Blume–Capel model on the square-kagome lattice, with J₁, J₂, h and D

The infinite square-kagome lattice has sites (−1,−1), (1,−1), (−1,1), (1,1) of type A and (3,0), (0,3) of type B, repeated with periods (6,0) and (0,6), with metric R² = x² + y². Each site has a spin S = 0 or ±1, and H = Σ J SᵢSⱼ + Σ D Sᵢ² − Σ h Sᵢ, counting each pair once, with couplings labelled by symmetry class.

class | R² | example | pairs per site
1 | 4 | (−1,1) to (1,1), A–A | 2/3
2 | 5 | (1,1) to (3,0), A–B | 4/3

Bound the ground-state energy per site, E₀, for (J₁, J₂, h, D) = (2, −2, 2, 1), (4, −1, 4, 1), (5, 3, 1, 2) and (4, −3, 2, 1).

With spatial averages M = ⟨S⟩, Q = ⟨S²⟩ and C = ⟨SᵢSⱼ⟩, the energy per site is E = (2/3)J₁C₁ + (4/3)J₂C₂ − (2/3)hM_A − (1/3)hM_B + (2/3)DQ_A + (1/3)DQ_B. An inequality that holds in every state of a small cluster can be averaged over all the cluster's symmetry images. That makes it a linear constraint on these moments in any configuration, periodic or not. Below, a, b, c, … are the values on a cluster's sites, in order, and brackets give the classes of their pairs. Each step adds a constraint that the last optimum violates, and minimizes E again. The steps were picked from a wider search, with the final certificate known.

For (2, −2, 2, 1), E = −(4/3)M_A − (2/3)M_B + (2/3)Q_A + (1/3)Q_B + (4/3)C₁ − (8/3)C₂. Term by term, E ≥ −6 at the moments (M_A, M_B, Q_A, Q_B, C₁, C₂) = (1, 1, 0, 0, −1, 1).
On the site a (1,1) [type A], the integer N = a has ⟨N⟩ = M_A and ⟨N²⟩ = Q_A, so N(N−1) ≥ 0 gives L₁ = −M_A + Q_A ≥ 0. It was −1 at the last optimum; now linear programming gives E ≥ −16/3 at (1, 1, 1, 0, −1, 1).
On (3,0) [type B], (a)(a−1) ≥ 0 gives L₂ = −M_B + Q_B ≥ 0. It was −1; now E ≥ −5 at (1, 1, 1, 1, −1, 1).
On (−1,1), (1,1) [types AA; in class 1], (a+b)(a+b−1) ≥ 0 gives L₃ = −M_A + Q_A + C₁ ≥ 0. It was −1; now E ≥ −11/3 at (1, 1, 1, 1, 0, 1).
On the sites of L₃, (a+b−1)(a+b−2) ≥ 0 gives L₄ = 1 − 3M_A + Q_A + C₁ ≥ 0. It was −1, but (1/2, 1, 1, 1, −1/2, 1) still reaches −11/3.
On (3,0), (1,1) [types BA; in class 2], (b−a)(b−a+1) ≥ 0 gives L₅ = M_A − M_B + Q_A + Q_B − 2C₂ ≥ 0. It was −1/2; now E ≥ −10/3 at (1/2, 1/2, 1, 1, −1/2, 1).
On the sites of L₃, −a − b + ab ≥ −1 in all 3² states, so L₆ = 1 − 2M_A + C₁ ≥ 0. It was −1/2; now E ≥ −3 at (0, 0, 1, 1, −1, 1).
On the triangle a (1,−1), b (3,0), c (1,1) [types ABA; ac in class 1; ab, bc in 2], (a−2b+c)(a−2b+c+1) ≥ 0 gives L₇ = M_A − M_B + Q_A + 2Q_B + C₁ − 4C₂ ≥ 0. It was −2; now E ≥ −7/3 at (1, 1, 1, 1, 1, 1).
The certificate is E + 7/3 = (1/6)L₁ + (5/6)L₆ + (1/2)L₇ + (1/6)(1 − M_B) + (2/3)(1 − Q_B) + (2/3)(1 − C₂), in which no term is negative. From above, a search of periodic cells suggests S = +1 everywhere. Per cell SᵢSⱼ sums to 4 over 4 and 8 over 8 pairs, which matches the optimum, so E₀ = −7/3.
Relative to the ordering energy (a uniformly random configuration’s energy minus this one’s), 2/3 + 7/3 = 3, the gap went 122%, 100%, 89%, 44%, 44%, 33%, 22%, 0, and dropping one constraint reopens it to 22% (L₇). Dropping just L₁ or L₆ costs nothing. For general couplings the multipliers are (h + 3D − 2J₁)/6 on L₁, (2J₁ + h − D)/6 on L₆, (2J₁ − h + D)/6 on L₇, (3h − 2J₁ − D)/6 on (1 − M_B), (2J₁ − h)/3 on (1 − Q_B) and (2h − 4J₁ − 4J₂ − 2D)/3 on (1 − C₂). Varying h alone, the proof holds for 5/3 ≤ h ≤ 4.

For (4, −1, 4, 1), E = −(8/3)M_A − (4/3)M_B + (2/3)Q_A + (1/3)Q_B + (8/3)C₁ − (4/3)C₂. With L₁ to L₇, E ≥ −10/3 at (0, 1, 1, 1, −1, 1/4).
On the sites of L₅, −a + b − ab ≥ −1 in all 3² states, so L₈ = 1 + M_A − M_B − C₂ ≥ 0. It was −1/4; now E ≥ −46/15 at (0, 4/5, 1, 4/5, −1, 1/5).
On the sites of L₇, (a−b+c)(a−b+c+1) ≥ 0 gives L₉ = 2M_A − M_B + 2Q_A + Q_B + 2C₁ − 4C₂ ≥ 0. It was −4/5; now E ≥ −3 at (0, 1, 1, 1, −1, 0).
The certificate is E + 3 = (1/4)L₂ + (7/6)L₃ + (4/3)L₆ + L₈ + (1/12)L₉ + (2/3)(1 − Q_A). Take S = −1 where x − y ≡ 1, 2 mod 3; otherwise S = +1 (6-site cell). Per cell SᵢSⱼ sums to −4 over 4 and 0 over 8 pairs, which matches the optimum, so E₀ = −3.
Relative to the ordering energy, 2/3 + 3 = 11/3, the gap went 9.1%, 1.8%, 0, and dropping one constraint reopens it to 18% (L₆) or 1.8% (L₉). Dropping just L₂, L₃ or L₈ costs nothing. As C₁ = −1 + 2L₃ − L₆ + 2(1 − Q_A), and C₁ ≥ −1 always, any configuration within ε of E₀ has −1 ≤ C₁ ≤ −1 + 3ε.

For (5, 3, 1, 2), E = −(2/3)M_A − (1/3)M_B + (4/3)Q_A + (2/3)Q_B + (10/3)C₁ + 4C₂. With L₁ to L₉, E ≥ −20/3 at (−1, 0, 0, 0, −1, −1).
On the sites of L₅, (a+b)(a+b−1) ≥ 0 gives L₁₀ = −M_A − M_B + Q_A + Q_B + 2C₂ ≥ 0. It was −1; now E ≥ −19/3 at (−1, −1, 0, 0, −1, −1).
On the sites of L₅, (a+b)(a+b+1) ≥ 0 gives L₁₁ = M_A + M_B + Q_A + Q_B + 2C₂ ≥ 0. It was −4; now E ≥ −16/3 at (0, 0, 1, 1, −1, −1).
On the sites of L₇, (2a+b+2c)(2a+b+2c−1) ≥ 0 gives L₁₂ = −4M_A − M_B + 8Q_A + Q_B + 8C₁ + 8C₂ ≥ 0. It was −7; now E ≥ −10/3 at (−1, 1, 1, 1, −1/2, −1).
On the sites of L₃, (a+b)(a+b+1) ≥ 0 gives L₁₃ = M_A + Q_A + C₁ ≥ 0. It was −1/2; now E ≥ −3 at (−7/11, 7/11, 1, 1, −4/11, −1).
On the sites of L₇, (2a+b+2c)(2a+b+2c+1) ≥ 0 gives L₁₄ = 4M_A + M_B + 8Q_A + Q_B + 8C₁ + 8C₂ ≥ 0. It was −42/11; now E ≥ −29/12 at (0, 0, 1, 1, −1/8, −1).
On the sites of L₇, (a+b+c)(a+b+c−1) ≥ 0 gives L₁₅ = −2M_A − M_B + 2Q_A + Q_B + 2C₁ + 4C₂ ≥ 0. It was −5/4; now E ≥ −2 at (1/4, −1, 1, 1, −1/2, −5/8).
The certificate is E + 2 = (1/6)L₁₂ + (1/6)L₁₄ + (1/3)L₁₅ + 2(1 − Q_A). Take S = −1 where x + y ≡ 0 mod 6; S = +1 for 2, 4; otherwise S = 0 (6-site cell). Per cell SᵢSⱼ sums to −4 over 4 and 0 over 8 pairs, and the moments are (0, 0, 1, 0, −1, 0), so E₀ = −2.
Relative to the ordering energy, 4/3 + 2 = 10/3, the gap went 140%, 130%, 100%, 40%, 30%, 13%, 0, and dropping one constraint reopens it to 3.3% (L₁₂), 17% (L₁₄) or 13% (L₁₅).

For (4, −3, 2, 1), E = −(4/3)M_A − (2/3)M_B + (2/3)Q_A + (1/3)Q_B + (8/3)C₁ − 4C₂. With L₁ to L₁₅, E ≥ −11/3 at (1/3, −1, 1, 1, −1/3, 1).
On the sites of L₇, −ab + ac − bc ≥ −1 in all 3³ states, so L₁₆ = 1 + C₁ − 2C₂ ≥ 0. It was −4/3; now E ≥ −8/3 at (1/2, 1, 1/2, 1, 0, 1/2).
The certificate is E + 8/3 = (1/3)L₁ + (1/3)L₂ + (1/3)L₃ + (1/3)L₆ + 2L₁₆ + (1/3)(1 − M_B). Take S = 0 where x − y ≡ 1, 2 mod 3; otherwise S = +1 (6-site cell). Per cell SᵢSⱼ sums to 0 over 4 and 4 over 8 pairs, which matches the optimum, so E₀ = −8/3.
Relative to the ordering energy, 2/3 + 8/3 = 10/3, the gap went 30%, 0, and dropping one constraint reopens it to 30% (L₁₆). Dropping just L₁, L₂, L₃ or L₆ costs nothing. For general couplings the multipliers are (h + D − 2J₁ − 2J₂)/3 on L₁, D/3 on L₂, (2J₁ + 2J₂ − h + D)/3 on L₃, (h − D)/3 on L₆, −2J₂/3 on L₁₆ and (h − D)/3 on (1 − M_B). Varying h alone, the proof holds for 1 ≤ h ≤ 3. Below 1 the structure is beaten by S = −1 where x + y ≡ 0 mod 6; S = +1 for 2, 4; otherwise S = 0 (6-site cell), with moments (0, 0, 1, 0, −1, 0). Above 3 it is beaten by S = +1 everywhere, with moments (1, 1, 1, 1, 1, 1).

The searches whose results were kept took 0.2 s.